# Superexchange as a rigorous lower bound: 4 electrons in 4 orbitals of TiOH⁺ with its O–H bond stretched to 1.45 Å

TiOH⁺, with its O–H bond stretched from 0.96 to 1.45 Å. We keep 4 electrons in 4 atom-centred combinations of ROHF/def2-SVP orbitals of the triplet, and freeze the other 26. They are 1 = sp(O→H), 2 = s(H), 3 = d(Ti), 4 = sd(Ti). Only the Coulomb integrals (pp|qq) and the larger exchange integrals (pq|pq) are kept, and the mean field of the others is included in h.

H = Σ h_pq E_pq + ½ Σ (pq|rs) (E_pq E_rs − δ_qr E_ps), where E_pq = a†_p↑ a_q↑ + a†_p↓ a_q↓. It is defined by these rounded integrals, in units of 5 millihartree, with h_pq = h_qp and (pq|rs) = (qp|rs) = (rs|pq). Any others are zero.
h11 = −375, h22 = −270, h33 = −336, h44 = −316, h12 = −35, h13 = −2, h14 = −5, h23 = 1, h24 = −3
(11|11) = 166, (11|22) = 78, (11|33) = 55, (11|44) = 56, (22|22) = 143, (22|33) = 36, (22|44) = 37, (33|33) = 136, (33|44) = 108, (44|44) = 102
(34|34) = 5

Proved bounds are rounded outwards, and the gaps between them come from the printed numbers. Means, estimates and other approximate numbers below are rounded one at a time, so a list of them can miss its exact total in the last digit, and one that shows as zero may just be small. The bounds and gains that are used to compare choices come from unrounded coefficients, so a proof with rounded ones can differ from them. Choices that are combined are tuned again together, so their gains do not simply add.

The aim is to bound the lowest energy E of 4 electrons from below, starting from the limit of weak hopping. Write n_p = E_pp, T_pq = E_pq + E_qp and S_p for the spin in orbital p, with numbers in place of subscripts, as in T12.

## Charges, spins and hops

An exchange integral K = (pq|pq) contributes −2K S_p·S_q − ½ K n_p n_q, and also moves a pair between the occupations (n_p, n_q) = (2, 0) and (0, 2) with the amplitude K. Adding K to the energy of each of those two makes that pair hopping a square. Dropping these squares leaves
H ≥ D − 35 T12 − 2 T13 − 5 T14 + T23 − 3 T24 − 10 S3·S4,
where D depends only on the occupations. It is Σ h_pp n_p, plus (pp|pp) for each doubly occupied orbital, plus ((pp|qq) − ½ K) n_p n_q for each p < q, less K where they hold (2, 0) or (0, 2).

Writing the occupations of orbitals 1 to 4 in a row, D is lowest for 1111, where it is −929.5. If the hops t T_pq between two singly occupied orbitals lead to occupations that are higher by Δ and Δ′, second-order perturbation theory lowers their singlet by J ≈ 2t²/Δ + 2t²/Δ′. That is Anderson's superexchange, which is an estimate and not a bound.

| hop | t | rise in D | estimated J |
| --- | --- | --- | --- |
| T12 | −35 | 21 (to 2011), 132 (to 0211) | 135.23 |
| T13 | −2 | 64.5 (to 2101), 127.5 (to 0121) | 0.19 |
| T14 | −5 | 41.5 (to 2110), 114.5 (to 0112) | 1.64 |
| T23 | 1 | 127.5 (to 1201), 79.5 (to 1021) | 0.04 |
| T24 | −3 | 104.5 (to 1210), 66.5 (to 1012) | 0.44 |

## A trial state

H is small enough to diagonalize numerically, so we use the ground state to choose the total spin and up to six ways to pair the spins. Start from a spin state Φ with the occupations 1111, creating the electrons in the order of their orbitals. A bracket [pq] means that the spins of p and q are ↑↓ − ↓↑, and any other lone spin is up. Then mix in the hops, with amplitudes that are tuned between 0 and twice the estimate −t/Δ, and rounded:
Φ = [12]
X = 0.69 E12 + 0.26 E21 + 0.03 E13 + 0.02 E31 + 0.05 E14 + 0.05 E41 − 0.01 E23 + 0.02 E24 + 0.06 E42
ψ = (1 + X + X²/2) Φ
Summing exactly over its determinants gives, for the main couplings and hops,
⟨S1·S2⟩ ≈ −0.47
⟨T12⟩ ≈ 1.76
The hops contribute −62.21 to its energy and the rest of H −918.87, both rounded up, so E ≤ −981.08.

## Completing the square on each hop

When orbitals p and q hold two electrons, T_pq connects only their singlet |s⟩ to |20⟩ and |02⟩, each with the amplitude √2. For any α, α′ > 0 take the vectors x = α|20⟩ + √2 t|s⟩ and y = α′|02⟩ + √2 t|s⟩. The nonnegative operator xx†/α + yy†/α′ is then that part of t T_pq, plus α|20⟩⟨20| + α′|02⟩⟨02| + J|s⟩⟨s|. When they hold one or three electrons, T_pq has the eigenvalues ±1, so t T_pq + |t| ≥ 0. Altogether,
t T_pq ≥ −F(n_p, n_q) − J |s⟩⟨s|, with J = 2t²/α + 2t²/α′,
where F(2, 0) = α, F(0, 2) = α′, F = |t| when n_p + n_q is odd, and F = 0 otherwise. On singly occupied orbitals |s⟩⟨s| = ¼ − S_p·S_q.

A larger α gives a smaller J, but it is taken from the energy of the ionic occupations, which mustn't sink below the rest. So α can be about Δ, less |t| for each other hop that the transfer leaves with an odd number of electrons, plus the spin energy that the transfer destroys. Occupations with two transfers limit the sum of two α, and at a fixed sum, Σ t²/α is least with each α in proportion to |t|. These values were tuned numerically, and each J is rounded up. To allow for rounding, the tuning for a proof keeps 1.5 millihartree to spare on all the occupations but those of Φ.

| hop | Σ of the sizes of the other hops at its ends | α | α′ | J |
| --- | --- | --- | --- | --- |
| T12 | 11 | 65 | 176 | 51.62 |
| T13 | 41 | 4.2 | 4.2 | 3.81 |
| T14 | 40 | 10 | 10 | 10 |
| T23 | 40 | 2 | 2 | 2 |
| T24 | 41 | 6 | 6 | 6 |

Now H is at least D − Σ F plus spin terms. These are −J/4 for each hop whose orbitals are both singly occupied, and the Heisenberg model
51.62 S1·S2 + 3.81 S1·S3 + 10 S1·S4 + 2 S2·S3 + 6 S2·S4 − 10 S3·S4

## Bounding the spins

Each S_p·S_q lies between −¾ and ¼, which gives about −57.57. But a spin can't satisfy all its couplings at once, so split the model into clusters and bound each whole. Three spins with the couplings a, b and c have their lowest doublet at −(a + b + c)/4 − ½ √(a² + b² + c² − ab − bc − ca), because adding (a + b + c)/4 leaves an operator whose square is constant on doublets. The formula for three spins also gives the lowest singlet of four spins, with a, b, c = J12 + J34, J13 + J24, J14 + J23 in terms of their couplings. Every level of four spins that isn't a singlet appears among the four states with one spin down.

- 51.62 S1·S2 + 3.81 S1·S3 + 10 S1·S4 + 2 S2·S3 + 6 S2·S4 − 10 S3·S4 has a, b, c = 41.62, 9.81, 12, so the lowest singlet is near −31.24, the lowest state with one spin down near −41.31 and the state with all spins up near 15.86. It is at least −41.32.

With −J/4 for each hop between lone spins, summed and rounded down, the spin terms in 1111 are at least −41.32 − 18.36 = −59.68.

## Checking the occupations

An empty or doubly occupied orbital has no spin, so it drops out of its clusters, and what is left of each is bounded in the same way, rounding down. What remains is a classical problem: to find the lowest total among the 19 ways to occupy the orbitals. The closest contenders are these.

| occupations | D − D(1111) | Σ F | spin terms, at least | total |
| --- | --- | --- | --- | --- |
| 1111 | 0 | 0 | −59.68 | −59.68 |
| 1120 | 3.5 | 11 | −51.63 | −59.13 |
| 2011 | 21 | 76 | −2.5 | −57.5 |
| 2020 | 24.5 | 77 | 0 | −52.5 |
| 0211 | 132 | 187 | −2.5 | −57.5 |

The other 14 have totals of at least −50.7. Hence E ≥ −929.5 − 59.68 = −989.18.

The lower bound is at most 8.10 below the upper bound. Evaluating each nonnegative part in ψ shows where that slack lies.

| part | slack |
| --- | --- |
| the squares for T12 | 0.11 |
| the squares for the weaker hops | 6.78 |
| the squares for pair hopping | 0.00 |
| the bounds on the spin terms | 0.08 |
| occupations whose total isn't the lowest | 1.13 |

## Letting α depend on the other orbitals

A transfer can cost much less once other electrons have moved, and a single α has to respect the cheapest case. The least rise in D for each of the main hops between lone spins, first from 1111 and then from any occupations with one electron at each of its ends, is: T12, 21 and 21; T13, 64.5 and −32; T14, 41.5 and −55; T23, 79.5 and −17; T24, 66.5 and −30.

The other orbitals' occupations commute with T_pq, so its squares may depend on them. When they differ from those in 1111, use other values β and β′ in place of α and α′. The singlet then costs 2t²/β + 2t²/β′, and any excess over J, rounded up, becomes F(1, 1).

With everything optimized again and nothing rounded, the bound would be about −987.98 without any β. From there, using β for one hop would gain (computed, not proved): T12, 0.00; T13, 0.00; T14, 0.00; T23, 0.00; T24, 0.00. Doing it for all of these would gain 0.00. That is too little of the gap of 8.10 to be worth a second proof.

## Result

So −989.18 ≤ E ≤ −981.08 is proved for this Hamiltonian. The window is 8.10 wide (about 41 millihartree). Diagonalizing in floating point gives E ≈ −981.09, which isn't part of the proof.

# The same method for 4 electrons in 4 orbitals of TiOH⁺ with its O–H bond stretched to 2.05 Å

TiOH⁺, with its O–H bond stretched from 0.96 to 2.05 Å. We keep 4 electrons in 4 atom-centred combinations of ROHF/def2-SVP orbitals of the triplet, and freeze the other 26. They are 1 = p(O→H), 2 = s(H), 3 = d(Ti), 4 = sd(Ti). Only the Coulomb integrals (pp|qq) and the larger exchange integrals (pq|pq) are kept, and the mean field of the others is included in h.

H = Σ h_pq E_pq + ½ Σ (pq|rs) (E_pq E_rs − δ_qr E_ps), where E_pq = a†_p↑ a_q↑ + a†_p↓ a_q↓. It is defined by these rounded integrals, in units of 5 millihartree, with h_pq = h_qp and (pq|rs) = (qp|rs) = (rs|pq). Any others are zero.
h11 = −342, h22 = −242, h33 = −332, h44 = −309, h12 = −14, h13 = −2, h14 = −4, h23 = 1, h24 = −1
(11|11) = 144, (11|22) = 55, (11|33) = 57, (11|44) = 57, (22|22) = 131, (22|33) = 32, (22|44) = 32, (33|33) = 136, (33|44) = 106, (44|44) = 99
(34|34) = 5

The aim is to bound the lowest energy E of 4 electrons from below, starting from the limit of weak hopping.

## Charges, spins and hops

An exchange integral K = (pq|pq) contributes −2K S_p·S_q − ½ K n_p n_q, and also moves a pair between the occupations (n_p, n_q) = (2, 0) and (0, 2) with the amplitude K. Adding K to the energy of each of those two makes that pair hopping a square. Dropping these squares leaves
H ≥ D − 14 T12 − 2 T13 − 4 T14 + T23 − T24 − 10 S3·S4,
where D depends only on the occupations. It is Σ h_pp n_p, plus (pp|pp) for each doubly occupied orbital, plus ((pp|qq) − ½ K) n_p n_q for each p < q, less K where they hold (2, 0) or (0, 2).

Writing the occupations of orbitals 1 to 4 in a row, D is lowest for 1111, where it is −888.5.

| hop | t | rise in D | estimated J |
| --- | --- | --- | --- |
| T12 | −14 | 39 (to 2011), 126 (to 0211) | 13.16 |
| T13 | −2 | 53.5 (to 2101), 112.5 (to 0121) | 0.22 |
| T14 | −4 | 30.5 (to 2110), 98.5 (to 0112) | 1.37 |
| T23 | 1 | 115.5 (to 1201), 87.5 (to 1021) | 0.04 |
| T24 | −1 | 92.5 (to 1210), 73.5 (to 1012) | 0.05 |

## A trial state

H is small enough to diagonalize numerically, so we use the ground state to choose the total spin and up to six ways to pair the spins. Start from a spin state Φ with the occupations 1111, creating the electrons in the order of their orbitals. A bracket [pq] means that the spins of p and q are ↑↓ − ↓↑, and any other lone spin is up. Then mix in the hops, with amplitudes that are tuned between 0 and twice the estimate −t/Δ, and rounded:
Φ = [12]
X = 0.3 E12 + 0.11 E21 + 0.04 E13 + 0.02 E31 + 0.09 E14 + 0.04 E41 − 0.01 E23 + 0.03 E42
ψ = (1 + X + X²/2) Φ
Summing exactly over its determinants gives, for the main couplings and hops,
⟨S1·S2⟩ ≈ −0.63, ⟨S1·S4⟩ ≈ 0.00, ⟨S3·S4⟩ ≈ 0.25
⟨T12⟩ ≈ 1.30, ⟨T14⟩ ≈ 0.13
The hops contribute −18.828 to its energy and the rest of H −883.238, both rounded up, so E ≤ −902.06.

## Completing the square on each hop

These values were tuned numerically, and each J is rounded up.

| hop | Σ of the sizes of the other hops at its ends | α | α′ | J |
| --- | --- | --- | --- | --- |
| T12 | 8 | 44 | 124 | 12.08 |
| T13 | 19 | 17 | 16 | 0.98 |
| T14 | 17 | 12 | 26 | 3.9 |
| T23 | 17 | 5 | 2.4 | 1.24 |
| T24 | 19 | 6 | 6.5 | 0.65 |

Now H is at least D − Σ F plus spin terms. These are −J/4 for each hop whose orbitals are both singly occupied, and the Heisenberg model
12.08 S1·S2 + 0.98 S1·S3 + 3.9 S1·S4 + 1.24 S2·S3 + 0.65 S2·S4 − 10 S3·S4

## Bounding the spins

Each S_p·S_q lies between −¾ and ¼, which gives about −16.64. But a spin can't satisfy all its couplings at once, so split the model into clusters and bound each whole.

- 12.08 S1·S2 + 0.98 S1·S3 + 3.9 S1·S4 + 1.24 S2·S3 + 0.65 S2·S4 − 10 S3·S4 has a, b, c = 2.08, 1.63, 5.14, so the lowest singlet is near −3.87, the lowest state with one spin down near −11.71 and the state with all spins up near 2.21. It is at least −11.71.

With −J/4 for each hop between lone spins, summed and rounded down, the spin terms in 1111 are at least −11.71 − 4.72 = −16.43.

## Checking the occupations

What remains is a classical problem: to find the lowest total among the 19 ways to occupy the orbitals. The closest contenders are these.

| occupations | D − D(1111) | Σ F | spin terms, at least | total |
| --- | --- | --- | --- | --- |
| 1111 | 0 | 0 | −16.43 | −16.43 |
| 1120 | 4.5 | 8 | −12.08 | −15.58 |
| 2011 | 39 | 52 | −2.5 | −15.5 |
| 2020 | 43.5 | 58.4 | 0 | −14.9 |
| 2002 | 52.5 | 67.5 | 0 | −15 |
| 0211 | 126 | 132 | −2.5 | −8.5 |
| 0220 | 130.5 | 146 | 0 | −15.5 |
| 0202 | 139.5 | 155 | 0 | −15.5 |

The other 11 have totals of at least −6.58. Hence E ≥ −888.5 − 16.43 = −904.93.

The lower bound is at most 2.87 below the upper bound.

| part | slack |
| --- | --- |
| the squares for T12 | 0.17 |
| the squares for T14 | 0.97 |
| the squares for the weaker hops | 1.11 |
| the squares for pair hopping | 0.00 |
| the bounds on the spin terms | 0.13 |
| occupations whose total isn't the lowest | 0.48 |
| rounding of the total and of the rows above | 0.01 |

## Letting α depend on the other orbitals

The least rise in D for each of the main hops between lone spins, first from 1111 and then from any occupations with one electron at each of its ends, is: T12, 39 and 39; T13, 53.5 and −21; T14, 30.5 and −44; T23, 87.5 and 13; T24, 73.5 and −1.

The other orbitals' occupations commute with T_pq, so its squares may depend on them. When they differ from those in 1111, use other values β and β′ in place of α and α′.

With everything optimized again and nothing rounded, the bound would be about −904.70 without any β. From there, using β for one hop would gain (computed, not proved): T12, 0.33; T13, 0.25; T14, 0.78; T23, 0.35; T24, 0.14. Doing it for all of these would gain 0.78. A hop can help with others though not alone, so start from all of them, and leave out each in turn, smallest gain first, if nine tenths of that total remains. Do it for T14.

| hop | α | α′ | J | β, β′ and F(1, 1) |
| --- | --- | --- | --- | --- |
| T12 | 43 | 130 | 12.14 | none |
| T13 | 14 | 10 | 1.38 | none |
| T14 | 28 | 28 | 2.29 | 8, 8, 5.71 |
| T23 | 6.1 | 6.1 | 0.66 | none |
| T24 | 4.3 | 5.9 | 0.81 | none |

The clusters become
- 12.14 S1·S2 + 1.38 S1·S3 + 2.29 S1·S4 + 0.66 S2·S3 + 0.81 S2·S4 − 10 S3·S4 has a, b, c = 2.14, 2.19, 2.95, so the lowest singlet is near −2.21, the lowest state with one spin down near −11.66 and the state with all spins up near 1.82. It is at least −11.67.

With −J/4 for each hop between lone spins, summed and rounded down, the spin terms in 1111 are at least −11.67 − 4.32 = −15.99.

| occupations | D − D(1111) | Σ F | spin terms, at least | total |
| --- | --- | --- | --- | --- |
| 1111 | 0 | 0 | −15.99 | −15.99 |
| 1120 | 4.5 | 8 | −12.15 | −15.65 |
| 2110 | 30.5 | 45 | −0.67 | −15.17 |
| 2011 | 39 | 51 | −2.5 | −14.5 |
| 2020 | 43.5 | 57.1 | 0 | −13.6 |
| 2002 | 52.5 | 62.9 | 0 | −10.4 |
| 0211 | 126 | 138 | −2.5 | −14.5 |
| 0220 | 130.5 | 144.3 | 0 | −13.8 |

The other 11 have totals of at least −6.65. Hence E ≥ −888.5 − 15.99 = −904.49.

The lower bound is at most 2.43 below the upper bound.

| part | slack |
| --- | --- |
| the squares for T12 | 0.19 |
| the squares for T14 | 0.68 |
| the squares for the weaker hops | 1.10 |
| the squares for pair hopping | 0.00 |
| the bounds on the spin terms | 0.06 |
| occupations whose total isn't the lowest | 0.39 |
| rounding of the total and of the rows above | 0.01 |

## Result

So −904.49 ≤ E ≤ −902.06 is proved for this Hamiltonian. The window is 2.43 wide (about 12 millihartree). Diagonalizing in floating point gives E ≈ −902.08, which isn't part of the proof.